A one-dimensional cluster ABC with contact forces

The real line holds one particle A of mass 1, one particle B of mass 1 and one particle C of mass 9. H = Σpᵢ²/2mᵢ + Σgᵢⱼδ(xᵢ − xⱼ) over three pairs (ħ = 1), where g(AB) = −2, g(AC) = −4 and g(BC) = 1. Is ABC stable, and where is the bottom E of its spectrum?

Decimal bounds, including those on the margin of stability, are rounded outwards (lower ones down, upper ones up). Percentages come from the printed bounds.

A pair of reduced mass μ has the cusp exp(−κ|x|), with κ = −μg: κ(AB) = 2 × 1/2 = 1, κ(AC) = 4 × 9/10 = 18/5 and κ(BC) = −1 × 9/10 = −9/10. So AB is bound at −½ × 1 × 2 = −1 and AC is bound at −½ × 18/5 × 4 = −36/5.

Hall–Post: the internal kinetic energy is the sum of the pairs' relative ones with weights (mᵢ + mⱼ)/11, and each weight divides that pair's energy. Dropping the BC repulsion leaves E ≥ −1/(2/11) − (36/5)/(10/11) = −671/50 = −13.4200.

Barta: E is at least the least Hψ/ψ of any positive ψ. The product ψ of the three cusps cancels every δ, and decays in each gap at the rate a = Σκ of the pairs spanning it. With vᵢ = −∂ᵢ ln ψ/mᵢ, the three orderings up to reflection have
ordering | a | v | Hψ/ψ = −Σ½mv² | probability
ABC | 23/5, 27/10 | −23/5, 19/10, 3/10 | −529/50 − 361/200 − 81/200 = −1279/100 | 1/74
ACB | 23/5, 1/10 | −23/5, 1/2, 1/10 | −529/50 − 9/8 − 1/200 = −1171/100 | 27/74
BAC | 1/10, 27/10 | −1/10, −13/5, 3/10 | −1/200 − 169/50 − 81/200 = −379/100 | 23/37
The least value, in ABC, proves E ≥ −1279/100 = −12.7900. The probabilities go as 1/Πa, and averaging gives E ≤ −5033/740 ≤ −6.8013.

The v need not be a gradient. Squaring ∂ᵢ + mᵢvᵢ proves E ≥ −max Σ½mv² whenever the separation speeds of two neighbours, before and after their exchange, add up to at least −2g: 4 for AB, 8 for AC and −2 for BC. The optimum rounds to this, with v reversed and negated in mirror images.
ordering | v | Σ½mv²
ABC | −3.34, 2.2, 0.13 | 8.07385
ACB | −3.83, 0.38, 0.45 | 8.0855
BAC | −1.7, −3.24, 0.55 | 8.05505
In ACB, for instance, AC has 4.21 + 3.79 = 8 with CAB and CB has 0.07 − 2.07 = −2 with ABC. Hence E ≥ −8.0855.

For an upper bound, let the rate in a gap depend freely on the two groups that it separates: a = 4.1 for A–BC, 0.74 for B–AC and 3.8 for C–AB.
ordering | probability, rounded to sum to 1 | v | Σ½mv² | contacts Σga
ABC | 0.0857 | −4.1, 0.3, 19/45 | 9.252 | −8.2 + 3.8 = −4.4
ACB | 0.4398 | −4.1, 28/75, 0.74 | 9.306 | −16.4 + 0.74 = −15.66
BAC | 0.4745 | −0.74, −3.06, 19/45 | 5.758 | −1.48 − 15.2 = −16.68
The unrounded entries give E ≤ −7.5619, and sums of 3, 8 and 24 such functions give −7.6422, −7.6931 and −7.6990 (0.51 s).

Against E ≤ −7.6990, relative gaps are 74% for Hall–Post, 66% for Barta and 4.9% for the unrounded v, whose bound is −8.0725 (8 ms). Dropping the BC repulsion lowers that to −8.802. Uncertified, the optimum's multipliers (and the trial state) give probability 0.461 (0.460) to ACB, 0.357 (0.440) to BAC and 0.182 (0.100) to ABC, while ⟨δ⟩ is 1.22 (0.84) for AB, 3.53 (3.59) for AC and 0.41 (0.64) for BC.

Thresholds are −36/5 for B + AC, −1 for C + AB and 0 for A + BC. So ABC is stable, by at least 0.4990 and at most 0.8725, against B + AC.